Ground state of 16 particles with the Coulomb repulsion 1/r on an open cylinder

16 identical classical particles lie on the cylinder ρ = 1, 0 ≤ z ≤ 2 (ρ is the distance from the z axis). Each of the 120 pairs adds v = 1/r, with r the straight-line distance. Enclose the lowest energy E₀ over all configurations.

Bounds, including the cost of any other n, are rounded outwards (lower ones down, upper ones up). Gaps come from the printed bounds, and shares of the gap are rounded so that they add up.

The tangent in r² at r = 2.07 gives v ≥ 0.72463 − 0.056372r² (rounded outwards). All points lie in a ball of squared radius 2, so Σ_pairs r² ≤ 512, and E₀ ≥ 58.0. A regular 16-gon at ρ = 1 has the distances 0.39, 0.765, 1.111, 1.414, 1.663, 1.848, 1.962, 2. Unrounded, they give v = 2.56, 1.31, 0.900, 0.707, 0.601, 0.541, 0.510, 0.500, so E₀ ≤ 118.1.

The best of 600 numerical descents (point group C2v), with its particles grouped by place on the meridian, and with distances and energies from the unrounded positions:
particles | ρ | z | azimuths φ (°) | nearest r | Σv within
7 | 1 | 0 | 0 50 106 156 206 261 312 | 0.82 to 0.85 | 16.158
2 | 1 | 1 | 75 236 | 1.091 | 0.507
7 | 1 | 2 | 0 50 106 156 206 261 312 | 0.82 to 0.85 | 16.158
Pairs between rows add 8.943 (1 with 2), 20.450 (1 with 3), 8.943 (2 with 3). The total, verified and rounded up, gives E₀ ≤ 71.159.

Let K(x, x′) = Σ_m K_m(s, s′) cos m(φ − φ′), s being the place on the meridian. If each K_m is a positive semidefinite form in a few functions of s, then Σ_ij K, with i = j included, is a sum of squares. Subtracting it and sharing the one-body terms among the pairs gives E₀ ≥ 120 min [v − 2K(x, x′) + W(x) + W(x′)] with W = −K(x, x)/15. With functions adapted to the trial configuration above, a semidefinite program picks K at sampled positions, and the minimum is then bounded rigorously on small cells that cover all positions. Its dual, the relaxed optimum, is a pair distribution that no configuration need have. The table gives its (uncertified) particle count and mean z in zones cut midway between the rows above. Gaps are relative to 16a|v′(a)| = 18.9, with a = 0.847 the median nearest distance.
functions for m = 0, 1, … | relaxed optimum | lower bound | gap | seconds
4 2 1 | 8 at ≈0, 0.01 at 1, 7.99 at 2 | 64.12 | 37% | 4.0
4 3 3 2 | 7.39 at ≈0, 1.21 at 1, 7.4 at 2 | 69.75 | 7.5% | 4.5
6 4 4 4 3 2 | 6.95 at ≈0, 2.1 at 1, 6.95 at 2 | 71.008 | 0.80% | 5.2
7 6 6 6 5 5 4 3 | 6.93 at ≈0, 2.14 at 1, 6.93 at 2 | 71.126 | 0.17% | 5.5
10 9 9 8 8 7 7 6 5 4 3 1 | 6.94 at ≈0, 2.12 at 1, 6.94 at 2 | 71.127 | 0.17% | 7.1

A harmonic costs nothing on a thin ring where its own sum vanishes. On the trial's first row of 7, the unrounded angles give Σ_ij cos m(φ − φ′) = 0.01, 0.07, 0.02, 0.04, 0.33, 0.29, 46.57, 0.37, 1.6, 0.11, 0.33 for m = 1 to 11. Of the best kernel's gap of 0.032 (with shares from unrounded values), 46% is the trial's Σ_ij K, led by m = 2 (25%), m = 1 (11%) and m = 5 (4%). Passing from sampled positions to whole cells loses 10%, and the rest is pairs above the minimum.

The number n of particles with 0.5 < z < 1.5 is 2 in the trial and 2.12 in the best kernel's relaxed optimum. Once n is fixed, pairs with two, one or no particles there can have separate minima. For n = 2 a new kernel gives 1 × 0.570433 + 28 × 0.58836 + 91 × 0.594419 ≥ 71.136. One more kernel is made for n = 0 to 1 together and one for n = 3 to 16 together (16 s in all), and each n takes the best bound from any kernel, the earlier ones included:
n | E, at least
0 | 71.554
1 | 71.303
2 | 71.136
3 | 71.192
4 | 71.359
5 to 16 | 71.558
Every ground state thus has n = 2, and any other n costs at least 0.033 more. In all, 71.136 ≤ E₀ ≤ 71.159, a gap of 0.12% against the tangent's 70%.